How a Zeeman field on Cl polarizes the rest of HNCl⁻

HNCl⁻ lies in the yz plane, with z pointing from N to Cl and H on the +y side. It has N–H = 1.05 Å, N–Cl = 1.90 Å and ∠HNCl = 95°. Ĥ is the Coulomb Hamiltonian of 14 electrons (12 more are frozen) in 9 orbitals: 6a′² 7a′² 8a′² 2a″² 9a′² 10a′² 3a″² of Hartree–Fock (RHF) in aug-cc-pVDZ, and the 2 virtual combinations closest to the STO-3G space. Its rounded integrals define a finite-basis problem, not the continuum one. Energies are in Eh, with totals counted from E(RHF) = −514.467 Eh. The Fock levels are 6a′ −0.885 (58% on Cl), 7a′ −0.715, 8a′ −0.316 (50% on N), 2a″ −0.245 (79% on Cl), 9a′ −0.235 (75% on Cl), 10a′ −0.177 (62% on Cl), 3a″ −0.108 (77% on N), 11a′ 0.500 (71% on N) and 12a′ 0.826 (55% on H). Percentages are uncertified weights of orbitals on atoms and, below, of vectors in excitations i → a of the RHF determinant (only the largest are listed).

ψ is the lowest of 302 ¹A′ states (in Cs), with energy E₀. Let O_b be the valence spin S_z on atom b, in Löwdin-orthogonalized projections of the valence STO-3G functions. Adding −εO_a to Ĥ, where a is Cl, changes ⟨O_b⟩ by εR_b to first order. Bound R_b, first when b is H. Bounds are rounded outwards. Widths are taken from the printed bounds; other table entries, intermediate steps and diagnostics use unrounded values.

As an exception, the self-response's ratio to the uncoupled one comes from the printed numbers. Its range is rounded outwards.

R_b = 2⟨f|K⁻¹|g⟩, where K = Ĥ − E₀, and f and g are O_aψ and O_bψ, both triplets. An untimed diagonalization, then verified, supplies ψ and the gap in K ⪰ Δ for each symmetry in which f has a part:
symmetry | states | lowest state | Δ | f consists of | ‖f‖ | ‖g‖ | ⟨f, g⟩
³A′ | 322 | 76% 10a′ → 11a′ | 0.233 | 56% 9a′ → 11a′ and 16% 8a′ → 11a′ | 0.3646 | 0.3851 | 0.003

For any x and y, with residuals r = f − Kx and s = g − Ky, J = ⟨f, y⟩ + ⟨x, s⟩ is off by ⟨r|K⁻¹|s⟩. As ‖2K⁻¹ − 1/Δ‖ ≤ 1/Δ, R_b lies in 2J + (⟨r, s⟩ ± ‖r‖‖s‖)/Δ (Barnsley–Robinson). With x = y = 0 this is (0.002950 ± 0.3646×0.3851)/0.233 ≈ [−0.59, 0.62]. Taking x = f/ω, with f's mean excitation energy ω = 0.373, and y likewise, gives 0.0250 + (−0.002059 ± 0.1866×0.1297)/0.233 ≈ [−0.09, 0.13]. Later rows make J stationary in larger spaces: the span of O_cψ over all atoms c, or excitations of the determinant. Widths are relative to the uncertified R_b = 0.0262.
x and y | dimension | ms | 2J | centre shift | ± | R_b | relative width | R_a
x = y = 0 | 0 | 0.5 | 0 | 0.013 | 0.603 | [−0.59, 0.62] | 4620% | [0.00, 1.15]
x ∝ f, y ∝ g | 1 | 0.5 | 0.025 | −0.009 | 0.104 | [−0.09, 0.13] | 840% | [0.71, 1.02]
span of all O_cψ | 2 | 0.8 | 0.025 | −0.004 | 0.103 | [−0.09, 0.13] | 840% | [0.71, 1.02]
singles | 10 | 1 | 0.021 | 0.022 | 0.189 | [−0.15, 0.24] | 1490% | [0.72, 1.35]
up to doubles | 72 | 1 | 0.02 | 0.023 | 0.161 | [−0.12, 0.21] | 1260% | [0.75, 1.24]
up to triples | 222 | 2 | 0.026218 | 0.000084 | 0.000201 | [0.02610, 0.02651] | 1.6% | [0.8159, 0.8175]

For all atoms, beside the uncertified sum over uncoupled RHF orbitals:
b | bonds from Cl | ⟨f, g⟩ | uncoupled | x ∝ f, y ∝ g | span of all O_cψ | up to triples | first of all the trial spaces to fix the sign
Cl | 0 | 0.1329 | 0.256 | [0.71, 1.02] | [0.71, 1.02] | [0.8159, 0.8175] | x ∝ f, y ∝ g
N | 1 | −0.1359 | −0.255 | [−1.04, −0.62] | [−1.07, −0.70] | [−0.8439, −0.8421] | x ∝ f, y ∝ g
H | 2 | 0.0030 | −0.001 | [−0.09, 0.13] | [−0.09, 0.13] | [0.02610, 0.02651] | up to triples

The signs provably alternate with the number of bonds. The uncoupled estimate has the wrong sign at H. By the best bounds on R_a, the self-response is 3.18 to 3.20 times the uncoupled one.